The scattering length of the tail 1/r⁴ + 1/r¹² outside a hard core in the s wave, bounded by its Born series

In the continuum in three dimensions, H = −∇² + g v(r) (ħ = 1, mass ½), with v(r) = 1/r⁴ + 1/r¹² outside a hard core at r = 1, where the wavefunction vanishes. At zero energy and ℓ = 0 the radial function R approaches 1 − a/r. How tightly do N Born terms confine a at g = 60 and g = −5.7, and what changes with v divided by r²?

Bounds are rounded outwards (lower ones down, upper ones up), as is the limit on the eigenvalues x, but coefficients in formulas go to the nearest. Percentages, except shares of μ, come from the printed numbers.

Expand r R = Σ(−g)ⁿfₙ from the free solution f₀ = r − 1. Later orders are bounded and solve −fₙ₊₁″ = v fₙ with fₙ₊₁(1) = 0. Then a = 1 + m₀g − m₁g² + m₂g³ − …, with mₙ = fₙ₊₁(∞).

v f₀ = 1/r³ − 1/r⁴ + 1/r¹¹ − 1/r¹²
f₁ = 166/495 − 1/(2r) + 1/(6r²) − 1/(90r⁹) + 1/(110r¹⁰)
m₀ = 166/495 ≈ 0.3353535
v f₁ = 166/(495r⁴) − 1/(2r⁵) + 1/(6r⁶) + 166/(495r¹²) − 23/(45r¹³) + 29/(165r¹⁴) − 1/(90r²¹) + 1/(110r²²)
f₂ = 358604/15690675 − 83/(1485r²) + 1/(24r³) − 1/(120r⁴) − 83/(27225r¹⁰) + 23/(5940r¹¹) − 29/(25740r¹²) + 1/(34200r¹⁹) − 1/(46200r²⁰)
m₁ = 358604/15690675 ≈ 0.02285459
m₂ ≈ 0.002238997, m₃ ≈ 0.0002308595, m₄ ≈ 0.00002406447, m₅ ≈ 2.515025×10⁻⁶, m₆ ≈ 2.630233×10⁻⁷

These are moments of a positive measure μ on the eigenvalues x of the Birman–Schwinger kernel K = √v (−∇²)⁻¹ √v, and a − 1 = ∫ g dμ/(1 + gx). Here Tr K = 29/165 ≈ 0.17576 and Tr K² = 394/33033 ≈ 0.011927, which exceeds each x², so 0 < x < 1/9.1. For g > −9.1, Jensen's inequality for dμ shows that 1 + (166g/495)/(1 + 0.0681507g) is below a for repulsion and above it for attraction. For x dμ it gives a ≤ 1 + 166g/495 − 0.0228546g²/(1 + 0.0979670g). For (1 − 9.1x)dμ, whose mean is (m₁ − 9.1m₂)/(m₀ − 9.1m₁) ≈ 0.0194676, it gives a ≥ 1 + 0.154800g/(1 + 0.0194676g) + 0.180553g/(1 + 10g/91). With m₀m₂ − m₁² ≈ 0.00022852, m₀m₃ − m₁m₂ ≈ 0.000026248 and m₁m₃ − m₂² ≈ 2.6309×10⁻⁷, the two-point Gauss rule sharpens the first formula to 1 + (166g/495 + 0.0156642g²)/(1 + 0.114860g + 0.00115128g²). Decimals are shown rounded, while these formulas, the Born sums and the bounds use unrounded ones. The tables use such rules for N moments, fixing nodes at the ends of the range as needed (Radau, Lobatto), and gaps are relative to a − 1 as found by direct integration.

At g = 60 the series diverges, its radius being below m₀/m₁ ≈ 14.67:
N | Born sum | lower | upper | gap
1 | 21.12 | 3.64 | 21.2 | 260%
2 | −61.16 | 4.95 | 10.29 | 79%
3 | 422.5 | 6.71 | 9.16 | 36%
4 | −2569 | 7.35 | 8.51 | 17%
5 | 16140 | 7.45 | 7.85 | 5.9%
6 | −101200 | 7.724 | 7.826 | 1.5%
7 | 635100 | 7.729 | 7.7498 | 0.31%
Direct integration (uncertified) gives 7.7460, so the upper bound has 66% of the slack at N = 4.

At g = −5.7 the sector has no bound state, since 5.7 < 9.1:
N | Born sum | lower | upper | gap
1 | −0.9115 | −4.12 | −0.91 | 87%
2 | −1.654 | −2.90 | −2.12 | 21%
3 | −2.069 | −2.747 | −2.593 | 4.2%
4 | −2.312 | −2.701 | −2.6649 | 0.98%
5 | −2.457 | −2.6768 | −2.67051 | 0.17%
6 | −2.543 | −2.67120 | −2.6707889 | 0.011%
7 | −2.595 | −2.670814 | −2.67079843 | 0.00042%
Direct integration (uncertified) gives −2.67079869, so the four-term sum misses by 9.8% and the Gauss rule by 0.16%.

With v divided by r²:
v f₀ = 1/r⁵ − 1/r⁶ + 1/r¹³ − 1/r¹⁴
f₁ = 74/2145 − 1/(12r³) + 1/(20r⁴) − 1/(132r¹¹) + 1/(156r¹²)
m₀ = 74/2145 ≈ 0.03449883
v f₁ = 74/(2145r⁶) − 1/(12r⁹) + 1/(20r¹⁰) + 74/(2145r¹⁴) − 1/(11r¹⁷) + 11/(195r¹⁸) − 1/(132r²⁵) + 1/(156r²⁶)
f₂ = 135713/138765900 − 37/(21450r⁴) + 1/(672r⁷) − 1/(1440r⁸) − 37/(167310r¹²) + 1/(2640r¹⁵) − 11/(53040r¹⁶) + 1/(72864r²³) − 1/(93600r²⁴)
m₁ = 135713/138765900 ≈ 0.0009779996
m₂ ≈ 0.00003352938, m₃ ≈ 1.183858×10⁻⁶
Now Tr K = 11/195 ≈ 0.056410 and Tr K² = 3509/2585700 ≈ 0.0013571, so 0 < x < 1/27. For g > −27, 1 + 0.0106846g/(1 + 0.00898403g) + 0.0238142g/(1 + g/27) ≤ a ≤ 1 + 74g/2145 − 0.000978000g²/(1 + 0.0342836g). At g = 60 that is 1.859 ≤ a ≤ 1.919, around the integrated 1.8852, a gap of 6.8% instead of 36%. The Gauss rule 1 + (74g/2145 + 0.000408905g²)/(1 + 0.0402015g + 0.000167764g²) gives a ≥ 1.8819. Numerically, the largest x is 1/28.10 instead of 1/9.560, and its share of μ 76% instead of 60%.